Moment hierarchy for the spin-1/2 Heisenberg model on the square-hexagon-dodecagon lattice with centred dodecagons, J = (0.6, 1, 1, 0.2)

Spins 1/2 sit on the infinite square-hexagon-dodecagon lattice with centred dodecagons. Its 2D cell has 13 sites (A, B1 to B12), and B9(1,−1) is B9 shifted by (1,−1) cells. Each cell's 30 bonds form four symmetry classes:
class 1, J₁ = 0.6: B1–B3, B2–B9(1,−1), B4–B5, B6–B8(1,−1), B7–B12(0,−1), B10–B11(0,−1) (making dimers)
class 2, J₂ = 1: B1–B5, B2–B6, B3–B4, B7–B10, B8–B9, B11–B12 (making dimers)
class 3, J₃ = 1: B1–B2, B3–B7(1,0), B4–B8(1,0), B5–B11, B6–B10, B9–B12 (making dimers)
class 4, J₄ = 0.2: A–B1, A–B2, A–B3(−1,0), A–B4(−1,0), A–B5, A–B6, A–B7, A–B8, A–B9, A–B10, A–B11, A–B12 (spokes, making twelve-arm stars)
H = Σ J Sᵢ·Sⱼ counts each bond once, with ħ = 1. Bound the ground-state energy per site, e.

Bounds and proved ranges are rounded outwards (lower ends down, upper ends up), and a tiny safety margin can shift even round values. Gaps and percentages come from the printed numbers.

Let c₁, c₂, c₃, c₄ be the means of ⟨S·S⟩ over each class. Then e = (18/65)c₁ + (6/13)c₂ + (6/13)c₃ + (12/65)c₄. Squares give a first bound. Their four-spin terms cancel by S×S = iS, and an unbonded pair is given its extreme S·S.
Let S be B1's spin, and L₁ the spin of B3, L₂ the spin of B5, L₃ the spin of B2 and L₄ the spin of A. For U = −2.2 S − 0.26 L₁ − 0.5 L₂ − 0.5 L₃ − 0.11 L₄ + iS×(0.53 L₁ + L₂ + L₃ + 0.22 L₄) and V = 1.1 + S·(0.53 L₁ + L₂ + L₃ + 0.22 L₄),
  0 ≤ U†·U + V² = 4.84 + 4.0855 S·L₁ + 6.8 S·L₂ + 6.8 S·L₃ + 1.8392 S·L₄ + 0.278275 L₁² + 1.055 L₁·L₂ + 1.055 L₁·L₃ + 0.2321 L₁·L₄ + L₂² + 2L₂·L₃ + 0.44 L₂·L₄ + L₃² + 0.44 L₃·L₄ + 0.0484 L₄².
On average S·L₁ = c₁, S·L₂ = c₂, S·L₃ = c₃, S·L₄ = c₄, L₁² = 0.75, L₁·L₂ ≤ 0.25, L₁·L₃ ≤ 0.25, L₁·L₄ ≤ 0.25, L₂² = 0.75, L₂·L₃ ≤ 0.25, L₂·L₄ = c₄, L₃² = 0.75, L₃·L₄ = c₄ and L₄² = 0.75, so 4.0855 c₁ + 6.8 c₂ + 6.8 c₃ + 2.7192 c₄ ≥ −245457/32000.
Multiplying by 0.06787 gives e ≥ −0.5206 + R, with the remainder R = −0.00036 c₁ + 0.00003 c₂ + 0.00003 c₃ + 0.00007 c₄ (rounded away from zero). Since c₁ ≤ 1/4, c₂ ≥ −3/4, c₃ ≥ −3/4 and c₄ ≥ −3/4, R ≥ −0.00019. So e ≥ −0.5208.

Any state bounds e from above. These repeat a unit along the given cell vectors, perhaps with commuting or disjoint gates on top, so that interval arithmetic can evaluate them on the infinite lattice.
optimized unit | repeated by | e ≤
26 unentangled spins | (1,0) (1,−2) | −0.3010
13 spins with 30 commuting gates exp(−iθSᶻSᶻ), one a bond, in local axes | (1,0) (0,1) | −0.4258
two 13-site clusters | (1,0) (1,−2) | −0.4292
two 13-site clusters joined by six 4-site gates | (1,0) (1,−2) | −0.4451

The matrix ⟨P†Q⟩ over any list of operators is positive semidefinite in every state. A ground state averaged over symmetries keeps its energy, so entries can be equated under translations and 12 point operations, and many vanish or coincide by spin symmetries and time reversal. Optimizing over the remaining entries, or moments, is a semidefinite program, whose dual certificate is verified in interval arithmetic. Lists are centred on A and B1, with 1 included, and reach is the sum of an operator's sites' distances from the centre, in bonds. For example, with A, B1, B2 as sites 0 to 2, the matrix's real part, summed over components, includes
P \ Q | S₀ | S₁ | S₂ | iS₀×S₁ | iS₀×S₂
S₀ | 3/4 | c₄ | c₄ | −c₄ | −c₄
S₁ | c₄ | 3/4 | c₃ | c₄ | 0
S₂ | c₄ | c₃ | 3/4 | 0 | c₄
iS₀×S₁ | −c₄ | c₄ | 0 | 3/8 − (1/2)c₄ | (1/2)c₃
iS₀×S₂ | −c₄ | 0 | c₄ | (1/2)c₃ | 3/8 − (1/2)c₄

rung | operators added (how many at each centre) | moments | e ≥ | relative gap to −0.4451 | uncertified c₁, c₂, c₃, c₄ | seconds
1 | Sᵢ to reach 1 (13+5) | 14 | −0.9035 | 103% | −0.75, −0.75, −0.75, −0.04 | <0.1
2 | Sᵢ to reach 4 (91+66) | 181 | −0.9033 | 103% | −0.75, −0.75, −0.75, −0.04 | 0.1
3 | Sᵢ·Sⱼ on bonds to reach 3 (36+22) | 269 | −0.6317 | 42% | −0.52, −0.52, −0.52, −0.03 | 0.2
4 | Sᵢ×Sⱼ on bonds to reach 4 (42+32) | 533 | −0.4852 | 9.0% | −0.29, −0.43, −0.43, −0.03 | 0.6
5 | rank-2 SᵢSⱼ on bonds to reach 3 (36+22) | 533 | −0.4852 | 9.0% | −0.29, −0.43, −0.43, −0.03 | 0.8
6 | products of spins two steps apart to reach 2 (198+51) | 1370 | −0.4780 | 7.4% | −0.30, −0.43, −0.41, −0.04 | 4
7 | Sᵢ to reach 5 (127+111); Sᵢ·Sⱼ on bonds to reach 4 (42+32); rank-2 SᵢSⱼ on bonds to reach 4 (42+32); three-spin products to reach 2 (264+24) | 4210 | −0.4743 | 6.6% | −0.30, −0.43, −0.41, −0.03 | 32
Rank 2 is the symmetric traceless part of the tensor product, and pairs two steps apart get all three products. Three-spin products live on connected triples, as Sᵢ(Sⱼ·Sₖ) and Sᵢ·(Sⱼ×Sₖ). The levels of a two-arm star require c₁ + c₃ ≥ −1, but rungs 1, 2 and 3 have −1.50, −1.50 and −1.04. Rung 4 has −0.72.

Starting from rung 6's −0.4780, each group of operators is either dropped or extended by one shell, and the extensions' gains were used to choose rung 7:
operators | e ≥ if dropped | next reach (how many) | moments | e ≥ if extended
Sᵢ | −0.4934 | 5 (127+111) | 1461 | −0.4775
Sᵢ·Sⱼ on bonds | −0.4781 | 4 (42+32) | 1492 | −0.4780
Sᵢ×Sⱼ on bonds | −0.4887 | 5 (66+56) | 2186 | −0.4777
rank-2 SᵢSⱼ on bonds | −0.4781 | 4 (42+32) | 1492 | −0.4780
products of spins two steps apart | −0.4852 | 3 (270+108) | 2026 | −0.4778
three-spin products | absent | 2 (264+24) | 2859 | −0.4746
Dropping Sᵢ costs most, 0.0154 or 47% of that rung's gap. Of the extensions that were run, that of three-spin products gains most, 0.0034 or 10% of that rung's gap. Adding Sᵢ·Sⱼ on bonds gained 0.2716 at first, but only 0.0001 of that is lost by dropping them now.

Rung 7 raises the −0.5208 worked out above to −0.4743, with a separate certificate that isn't printed. So −0.4743 ≤ e ≤ −0.4451, which is 0.1441 to 0.1733 below the unentangled state's −0.3010. Diagonalizing 13 sites with periods (1,0) (0,1) gives an uncertified −0.4700. Minimizing and maximizing a mean under rung 6 and e ≤ −0.4451 bounds it too.
symmetry-averaged mean | rung 7, uncertified | best trial state | proved range
c₁ | −0.300 | −0.241 | −0.493 to −0.097
c₂ | −0.425 | −0.435 | −0.634 to −0.198
c₃ | −0.410 | −0.379 | not run
c₄ | −0.029 | −0.015 | −0.119 to 0.055
S·S on A–B3 (2 steps) | 0.018 | not run | −0.130 to 0.110
S·S on A–B2(−1,0) (3 steps) | 0.006 | not run | −0.201 to 0.195
S·S on A–A(1,0) (3 steps) | −0.318 | not run | ≥ −0.376
S·S on A–B1(0,−1) (4 steps) | 0.006 | not run | not run
S·S on A–B1(0,1) (4 steps) | 0.017 | not run | not run

At other values of J₁, rung 6 and a state with commuting gates, its repeating unit and angles chosen afresh for each row, give these bounds, beside the rung's uncertified means:
J₁ | e ≥ | e ≤ | relative gap | c₁ | c₂ | c₃ | c₄ | S·S on A–B3
0 | −0.4185 | −0.3745 | 12% | −0.002 | −0.44 | −0.44 | −0.06 | −0.0001
0.2 | −0.4313 | −0.3881 | 11% | −0.19 | −0.44 | −0.44 | −0.05 | 0.02
0.4 | −0.4522 | −0.4051 | 12% | −0.26 | −0.44 | −0.42 | −0.04 | 0.02
0.8 | −0.5081 | −0.4508 | 13% | −0.35 | −0.41 | −0.39 | −0.03 | 0.02
1 | −0.5429 | −0.4803 | 13% | −0.40 | −0.39 | −0.37 | −0.03 | 0.02
1.4 | −0.6274 | −0.5543 | 13% | −0.51 | −0.34 | −0.30 | −0.03 | 0.02